Freezing one spin at a time: a lower bound for a 16-site piece of the square lattice in the Hubbard model

The sites, with one orbital each, lie on a square grid:

     1       2   3
 4   5   6   7   8
 9  10  11  12  13  14
                15  16

The 21 nearest-neighbour bonds are 2–3, 4–5–6–7–8, 9–10–11–12–13–14, 15–16, 1–5, 2–7, 3–8, 4–9, 5–10, 6–11, 7–12, 8–13, 13–15 and 14–16. The Hamiltonian is H = −Σ tᵢⱼhᵢⱼ + U Σ nᵢ↑nᵢ↓, where hᵢⱼ = Σσ (c†ᵢσ cⱼσ + h.c.) hops along a bond. The hopping tᵢⱼ is 0.5 on the diagonals 1–4, 1–6, 2–6, 2–8, 3–7, 4–10, 5–9, 5–11, 6–10, 6–12, 7–11, 7–13, 8–12, 8–14, 12–15, 13–16 and 14–15, and 1 on the other bonds, with U = 2.

We bound E₀, the lowest energy of this finite lattice model with 16 electrons, from below using only 16×16 matrices.

Bounds are rounded outwards (lower ones down, upper ones up), unless marked “about”. Gaps and percentages come from the printed numbers.

The one-electron levels are −4.075, −3.158, −2.206, −1.347, −0.648, −0.336, 0.173, 0.466, 0.826, 1.064, 1.120, 1.302, 1.513, 1.694, 1.727 and 1.885, so 16 free electrons close a shell below a gap of 0.360. Minimizing the one-body part and the interaction separately gives about −22.26. From above, the best determinant found, which breaks spin symmetry with |n↑ − n↓| up to 0.43, gives −14.175 and a matrix-product state of bond dimension 200 gives E₀ ≤ −15.187, a correlation energy of 1.012.

Every multiplet has a state with eight electrons of each spin. Write H = H↑ + H↓, where H↑ has the up spins' one-body terms and half of the interaction. The down electrons don't move in H↑ (a Falicov–Kimball model), so its minimum is found by freezing them on eight sites, raising those by 1, and filling the lowest eight levels. H↓ has the same minimum. There are 12,870 patterns, and all were bounded in interval arithmetic in 1 s. These are the lowest eight and the highest two. A bond is cut if just one of its ends holds a frozen electron.

frozen on | equivalent patterns | nearest-neighbour bonds cut | moving electrons there | energy ≥
{4, 5, 6, 7, 8, 10, 13, 16} | 1 | 13 | 2.39 | −8.1863
{4, 5, 6, 7, 10, 12, 13, 16} | 1 | 13 | 2.42 | −8.1847
{3, 5, 6, 7, 9, 11, 13, 16} | 1 | 18 | 2.28 | −8.1796
{2, 4, 5, 7, 8, 10, 13, 16} | 1 | 14 | 2.40 | −8.1544
{4, 5, 6, 8, 10, 12, 13, 16} | 1 | 14 | 2.46 | −8.1486
{5, 6, 7, 8, 9, 11, 13, 16} | 1 | 15 | 2.41 | −8.1454
{3, 4, 5, 6, 7, 11, 13, 16} | 1 | 16 | 2.34 | −8.1446
{4, 5, 6, 7, 8, 11, 13, 16} | 1 | 13 | 2.46 | −8.1434
{1, 3, 4, 8, 9, 14, 15, 16} | 1 | 8 | 3.21 | −7.3013
{1, 3, 8, 9, 10, 14, 15, 16} | 1 | 9 | 3.21 | −7.2961

With {4, 5, 6, 7, 8, 10, 13, 16} frozen, the filled levels are −3.508, −2.526, −1.821, −1.123, −0.398, 0.118, 0.360 and 0.712, and the next is 1.400. Before rounding, the filled levels add up to the table's first energy, so E₀ ≥ 2×(−8.1863) = −16.3726. That closes 83% of the distance from −22.26 to the upper bound and leaves 117% of the correlation energy.

Nothing yet makes the frozen and the moving electrons share one density, as the two spins do at Sᶻ = 0 in any multiplet. Adding Σ wᵢ(nᵢ↑ − nᵢ↓) to H↑ and subtracting it from H↓ leaves H unchanged, and keeps the halves mirror images. A moving electron now pays wᵢ and a frozen one −wᵢ. The table gives densities per spin and site for the pattern above, each rounded on its own, and tuned values of w, with w₁ = 0.

site | frozen | moving | trial state | w
1 | 0 | 0.72 | 0.53 | 0
2 | 0 | 0.71 | 0.49 | −0.04
3 | 0 | 0.82 | 0.57 | 0.05
4 | 1 | 0.25 | 0.48 | −0.05
5 | 1 | 0.29 | 0.44 | −0.16
6 | 1 | 0.32 | 0.48 | −0.13
7 | 1 | 0.32 | 0.47 | −0.13
8 | 1 | 0.35 | 0.50 | −0.06
9 | 0 | 0.64 | 0.51 | −0.01
10 | 1 | 0.31 | 0.51 | −0.03
11 | 0 | 0.62 | 0.49 | −0.06
12 | 0 | 0.57 | 0.52 | −0.06
13 | 1 | 0.29 | 0.44 | −0.13
14 | 0 | 0.74 | 0.55 | 0
15 | 0 | 0.78 | 0.55 | 0.01
16 | 1 | 0.27 | 0.49 | −0.05

lowest patterns now | bonds cut | filled levels' sum ≥ | Σw over the pattern | energy ≥
{3, 4, 5, 7, 9, 10, 14, 15} | 13 | −8.2428 | −0.32 | −7.9228
{1, 3, 6, 7, 9, 11, 14, 15} | 15 | −8.1922 | −0.27 | −7.9222
{1, 2, 4, 6, 8, 10, 12, 15} | 19 | −8.2822 | −0.36 | −7.9222
{1, 2, 4, 6, 8, 10, 12, 16} | 19 | −8.3414 | −0.42 | −7.9214
{1, 3, 4, 6, 10, 12, 14, 15} | 18 | −8.1310 | −0.21 | −7.9210
{2, 3, 4, 7, 8, 10, 14, 15} | 12 | −8.1692 | −0.25 | −7.9192

So E₀ ≥ 2×(−7.9228) = −15.8456, and the gap shrinks by 44%, to 65% of the correlation energy. For other U and electron numbers N the same steps give:

U | N | a lowest pattern at w = 0 | bonds cut | E₀ ≥ | with tuned w | E₀ ≤ (determinant)
−4 | 16 | {1, 2, 4, 8, 10, 12, 14, 15} | 18 | −44.602 | −44.219 | −41.188
0.5 | 16 | {4, 5, 6, 7, 10, 12, 13, 16} | 13 | −20.568 | −20.343 | −20.223
4 | 16 | {3, 5, 6, 7, 9, 11, 13, 16} | 18 | −12.602 | −12.110 | −9.017
8 | 16 | {3, 5, 6, 7, 9, 11, 13, 16} | 18 | −8.233 | −8.160 | −5.028
16 | 16 | {2, 4, 6, 8, 10, 12, 14, 15} | 20 | −4.768 | −4.767 | −2.596
2 | 10 | {2, 12, 14, 15, 16} | 7 | −20.723 | −20.553 | −19.730
2 | 12 | {3, 4, 5, 7, 14, 15} | 14 | −20.404 | −19.937 | −18.929
2 | 14 | {3, 4, 5, 6, 7, 13, 16} | 15 | −18.828 | −18.473 | −17.073
2 | 18 | {5, 6, 7, 8, 10, 11, 12, 13, 16} | 9 | −12.928 | −12.107 | −10.445
2 | 20 | {2, 5, 6, 7, 8, 10, 11, 12, 13, 14} | 7 | −8.634 | −7.700 | −6.110
2 | 22 | {2, 3, 5, 6, 7, 8, 10, 11, 12, 13, 15} | 5 | −3.363 | −2.450 | −1.067